The second heavy-hole miniband of a GaAs/AlGaAs superlattice with ten layers in 22.5 nm

At zero in-plane momentum, a heavy hole's envelope u(z) has H = −(d/dz) p (d/dz) + V, with p = (38.1/m) meV nm² for a relative mass m. These model layers repeat without end:

layer | material | d (nm) | V (meV) | m
1 | Al0.2Ga0.8As | 0.8 | 100 | 0.37
2 | GaAs | 3 | 0 | 0.35
3 | Al0.2Ga0.8As | 1.5 | 100 | 0.37
4 | GaAs | 2.5 | 0 | 0.35
5 | Al0.2Ga0.8As | 2 | 100 | 0.37
6 | GaAs | 3.5 | 0 | 0.35
7 | Al0.2Ga0.8As | 2 | 100 | 0.37
8 | GaAs | 3.5 | 0 | 0.35
9 | Al0.2Ga0.8As | 1.2 | 100 | 0.37
10 | GaAs | 2.5 | 0 | 0.35

Enclose miniband 2 for all Bloch vectors, in meV.

All bounds are rounded outwards (lower ones down, upper ones up). Widths, gaps and percentages come from the printed bounds.

A free (Neumann) cut lets u jump, so it can only lower the levels. A hard (Dirichlet) one forces u = 0, and can only raise them. Neither leaves any dependence on the Bloch vector. Cutting all ten interfaces leaves boxes with levels V + p(jπ/d)², from j = 0 if free and j = 1 if hard. Here p ≈ 102.973, 108.857, 102.973, 108.857, 102.973, 108.857, 102.973, 108.857, 102.973, 108.857 and pπ²/d² ≈ 1588, 119.4, 451.7, 171.9, 254.1, 87.70, 254.1, 87.70, 705.8, 171.9. Rounded outwards, the free levels start 0, 0, 0 and the hard ones 88, 88, 120.

Cutting through the middles of layers 1, 3, 5, 7 and 9 leaves five wells.

between layers | lowest free levels ≥ | lowest hard levels ≤
1 and 3 | 22.1, 110.8 | 64.6
3 and 5 | 33.2 | 67.3
5 and 7 | 25.7 | 40.8, 160.6
7 and 9 | 22.8, 93.4 | 45.0, 178.3
9 and 1 | 24.6 | 89.2

Sorted, these put miniband 2 in [22.8, 45.0] and miniband 3 above 24.6, which doesn't separate them.

Each level is certified by a count. A layer's solution with end values u and w gives ⟨H − E⟩ = a(u² + w²) − 2buw, where q = √(|E − V|/p), a = pq cot qd and b = pq/sin qd (hyperbolic if E < V). Adding these forms gives an exact Schur complement, a cyclic matrix in which neighbouring interfaces couple by −b (the last by +b if u is antiperiodic). So the levels below E number Σ ⌊qd/π⌋, over layers with E > V, plus that matrix's negative pivots (Wittrick–Williams).

By Floquet theory the bottom of miniband 2 is the second antiperiodic level. At E = 28.6, with p and q unrounded in the later columns:

layer | E − V | q | qd | a | b
1 | −71.4 | 0.8327 | 0.666 | 147.216 | 119.667
2 | 28.6 | 0.5126 | 1.538 | 1.847 | 55.828
3 | −71.4 | 0.8327 | 1.249 | 101.113 | 53.587
4 | 28.6 | 0.5126 | 1.281 | 16.612 | 58.217
5 | −71.4 | 0.8327 | 1.665 | 92.106 | 33.635
6 | 28.6 | 0.5126 | 1.794 | −12.665 | 57.216
7 | −71.4 | 0.8327 | 1.665 | 92.106 | 33.635
8 | 28.6 | 0.5126 | 1.794 | −12.665 | 57.216
9 | −71.4 | 0.8327 | 0.999 | 112.634 | 73.035
10 | 28.6 | 0.5126 | 1.281 | 16.612 | 58.217

From the interface before layer 1, the diagonal is 163.828, 149.063, 102.960, 117.725, 108.718, 79.441, 79.441, 79.441, 99.969, 129.246 and the corner entry 58.217. These rounded entries have pivots 164, 61.7, 52.4, 62.9, 54.9, 58.8, 23.8, 31.9, −2.7, 61.7, of the same signs as the exact ones, so the count is 0 + 1 = 1 and the bottom is above 28.6.

The top of miniband 2 is the second periodic level. At E = 30.8:

layer | E − V | q | qd | a | b
1 | −69.2 | 0.8198 | 0.656 | 146.661 | 119.932
2 | 30.8 | 0.5319 | 1.596 | −1.446 | 57.921
3 | −69.2 | 0.8198 | 1.230 | 100.197 | 53.979
4 | 30.8 | 0.5319 | 1.330 | 14.231 | 59.627
5 | −69.2 | 0.8198 | 1.640 | 91.021 | 34.047
6 | 30.8 | 0.5319 | 1.862 | −17.338 | 60.443
7 | −69.2 | 0.8198 | 1.640 | 91.021 | 34.047
8 | 30.8 | 0.5319 | 1.862 | −17.338 | 60.443
9 | −69.2 | 0.8198 | 0.984 | 111.855 | 73.388
10 | 30.8 | 0.5319 | 1.330 | 14.231 | 59.627

From the interface before layer 1, the diagonal is 160.892, 145.215, 98.751, 114.428, 105.252, 73.683, 73.683, 73.683, 94.517, 126.086 and the corner entry −59.627. These rounded entries have pivots 161, 55.8, 38.6, 39.0, 14.2, −8.2, 520, 71.5, 43.4, −3.2, of the same signs as the exact ones, so the count is 0 + 2 = 2 and the top is below 30.8.

Bisecting on the same count gives the levels for each choice of cut:

cut at | bottom ≥ | top ≤ | excess over the last row's width | time
every interface | 0 | 88 | 3937% | –
every barrier | 22.8 | 45.0 | 918% | 0.6 s
middle of layer 1 only | 25.21 | 33.25 | 269% | 0.2 s on average
middle of layer 2 only | 28.61 | 32.57 | 82% | –
middle of layer 3 only | 28.54 | 31.37 | 30% | –
middle of layer 4 only | 28.61 | 30.79 | none to these digits | –
middle of layer 5 only | 28.03 | 31.44 | 56% | –
middle of layer 6 only | 28.61 | 32.64 | 85% | –
middle of layer 7 only | 27.77 | 33.36 | 156% | –
middle of layer 8 only | 27.03 | 31.28 | 95% | –
middle of layer 9 only | 24.97 | 30.82 | 168% | –
middle of layer 10 only | 25.10 | 33.14 | 269% | –
no cut | 28.61 | 30.79 | – | 0.1 s

The free cut in layer 9 loses about 3.6 at the bottom. Adding γu² just after it and subtracting γu² just before it changes nothing in the uncut crystal, but makes the bound 28.52 at γ = −160, 28.61 at γ = −320 and 28.59 at γ = −650 meV nm. These γ are chosen from the uncut crystal's edge state, as about half, once and twice its p(du/dz)/u ≈ −324 there.

With no cut, the bottom is also at most 28.62 and the top at least 30.78, so the width lies in [2.16, 2.18]. Miniband 1 ends in [24.87, 24.88], so the gap below lies in [3.73, 3.75]. Miniband 3 starts in [33.48, 33.49], so the gap above lies in [2.69, 2.71].